Weighted cluster bounds for the Kondo lattice model on the Tasaki square lattice at n = 1

Spin-½ electrons move on an infinite two-dimensional lattice with sites A, B and C in each cell. Each site i also has a localized spin ½, labelled i′. Each cell's bonds, with the far end's cell offset in brackets, are of two types:
  α (base): A–A(1,0), A–A(0,1), with t = 1
  β (teeth): A–B, A–C, B–A(1,0), C–A(0,1), with t = 1.4
Coordination numbers are 8 for A, and 2 for B and C.

  H = −Σ_bonds t T_ij + Σ_sites J_K S_i·S_i′,

with T_ij = Σ_σ (c†_iσ c_jσ + h.c.), n_i = n_i↑ + n_i↓ and S_i the spin at i. Here J_K = 0.5. There is n = 1 electron per site, and e is the ground-state energy per site. How well do clusters of 2 to 5 sites, and stars, bound e from below?

Bounds are rounded outwards (lower ones down, upper ones up), and levels are rounded down unless marked “about”. Unless stated otherwise, gaps and percentages come from the printed numbers.

Single bonds. Sharing each site's terms equally among its bonds writes H as a sum of two-site operators h.
  α, 2 per cell (1 = A, 2 = A): h = −T_12 + 0.0625(S_1·S_1′ + S_2·S_2′). With N = 0 to 4 electrons the lowest levels are 0, −1/64 − (1/32)√1057 ≥ −1.0317, −2.0008, −1/64 − (1/32)√1057 ≥ −1.0317 and 0.
  β, 4 per cell (1 = A, 2 = B): h = −1.4 T_12 + 0.0625 S_1·S_1′ + 0.25 S_2·S_2′. The levels are 0, −1.4986, −2.8035, −1.4986 and 0.
The minima add, so e ≥ [2 × (−2.0008) + 4 × (−2.8035)]/3 ≥ −5.0719.

Stars. Give each site its own terms and half of each of its bonds. Its neighbours then enter through a single orbital 2, with hopping ½√(Σt²).
  A: Σt² = 4 × 1² + 4 × 1.4², so h = −√2.96 T_12 + 0.5 S_1·S_1′, with lowest levels 0, −1.9182, −3.4483, −1.9182 and 0 for N = 0 to 4.
  B and C: Σt² = 2 × 1.4², so h = −√0.98 T_12 + 0.5 S_1·S_1′, with lowest levels 0, −1.1951, −1.9934, −1.1951 and 0 for N = 0 to 4.
So e ≥ [−3.4483 + 2 × (−1.9934)]/3 ≥ −2.4784.

Upper bounds come from trial states. Uncorrelated sites, filled at random so as to minimize just the on-site terms, have energy −0.375. A Fermi sea among frozen local spins (hardly any net spin) gives e ≤ −1.9759. Separate strips holding 7/9 of the bonds, in matrix-product states of bond dimension 50, give e ≤ −1.7892. A gap is the distance from a lower bound to −1.9759, relative to the energy −0.375 + 1.9759 = 1.6009 gained over the uncorrelated sites.

Anderson's clusters. Averaging a ground state over the lattice's symmetries keeps its energy and gives equivalent terms equal means. The equivalent sites are B ~ C. So if a cluster operator h has the same total coefficient, for each type of term, as one cell of H − μ Σ n_i, then 3e − 3μ = ⟨h⟩, which is at least the lowest level λ of h over all sectors of particle number and Sᶻ. Each bound has its own best μ, and a cluster's means refer to a mixture of the lowest states of h with the right density. The table gives the lower bound on e when each total is shared equally, and when the shares are optimized. Sites are named by position, so B10 is site B of cell (1,0).
row | sites | shape | bonds | largest sector | equal weights | optimized | gap | seconds
(a) | A00 B00 A10 | triangle | 1α 2β | 56 | −2.9862 | −2.9862 | 63% | <0.1
(b) | A00 B00 C00 A01 | triangle, one dangling site | 1α 3β | 346 | −3.1203 | −2.8248 | 53% | 0.7
(c) | A00 B00 C00 A01 A10 | two triangles | 2α 4β | 2252 | −2.8927 | −2.7575 | 49% | 3
With equal weights (b) loses to some smaller cluster. Optimized, (b) with 4 sites beats every equal-weight row. No row reaches the star bound.

Number the sites as listed, from 1. Row (b) has bonds α 14, β 12 13 34. Its optimized weights, at μ = 0.57, round to
  h = −2 T_14 − 1.45 T_12 − 2.65 T_13 − 1.5 T_34 + 0.49 S_1·S_1′ + 0.01 S_4·S_4′ + 0.12 S_2·S_2′ + 0.88 S_3·S_3′ + 0.32 n_1 − 0.89 n_4 + 0.42 n_2 − 1.56 n_3.
With 0, 1, 2, … electrons the lowest levels are about 0.00, −5.31, −10.02, −10.182, −10.185, −10.10, −9.50, −6.70, −3.42. The proved minimum gives e ≥ [−10.1853 + 0.57 × 3]/3 = −2.8251. A separate certificate, not shown, has less rounded coefficients, and its own minimum over all particle numbers gives −2.8248.

Row (c) has bonds α 14 15, β 12 13 25 34. In its certificate, at μ = 0.59, h is the sum over rows of the coefficient times the average of the operators.
operators | equal share | mean at equal shares (uncertified) | optimized coefficient, rounded
T_ij on β bonds, total −5.6:
  T_12, T_13 | 1/2 | 1.06 | −4.33
  T_25, T_34 | 1/2 | 1.51 | −1.27
S_i·S_i′ on A, total 0.5:
  S_1·S_1′ | 1/3 | −0.01 | 0.47
  S_4·S_4′, S_5·S_5′ | 2/3 | −0.03 | 0.03
n_i on A, total −0.59:
  n_1 | 1/3 | 0.58 | 0.16
  n_4, n_5 | 2/3 | 0.51 | −0.75
The terms that leave no choice add −2(T_14 + T_15)/2 + (S_2·S_2′ + S_3·S_3′)/2 − 1.18(n_2 + n_3)/2.
The levels are about 0.00, −4.07, −7.78, −9.07, −10.042, −10.043, −10.033, −9.86, −9.56, −6.77, −3.54. The proved minimum gives e ≥ [−10.0430 + 0.59 × 3]/3 ≥ −2.7577. A separate certificate with less rounded coefficients gives −2.7575. Equal weights let ⟨T_25⟩ exceed ⟨T_12⟩ by 0.45, and the optimum brings both to about 1.22.

Reweighting (c) gains 0.1352, or 15% of its gap at equal weights. By the unrounded bounds of separate runs, reweighting only T_ij gives 80% of that gain, only n_i gives 1% and only S_i·S_i′ gives 1%. Reweighting all but T_ij gives 2%, all but n_i gives 85% and all but S_i·S_i′ gives 93%.

The gap 0.7816 of (c) splits among the terms of H by the difference of their uncertified means:
term | coefficient per site | mean in the bound | in the best trial state | part of the gap
T_ij on α bonds | −2/3 | 0.652 | 0.366 | 0.191
T_ij on β bonds | −28/15 | 1.223 | 0.904 | 0.595
S_i·S_i′ on A | 1/6 | −0.020 | −0.009 | 0.002
S_i·S_i′ on B and C | 1/3 | −0.113 | −0.130 | −0.006

Result: −2.4784 ≤ e ≤ −1.9759, a gap of 31%. The lower bound comes from the stars, as worked above.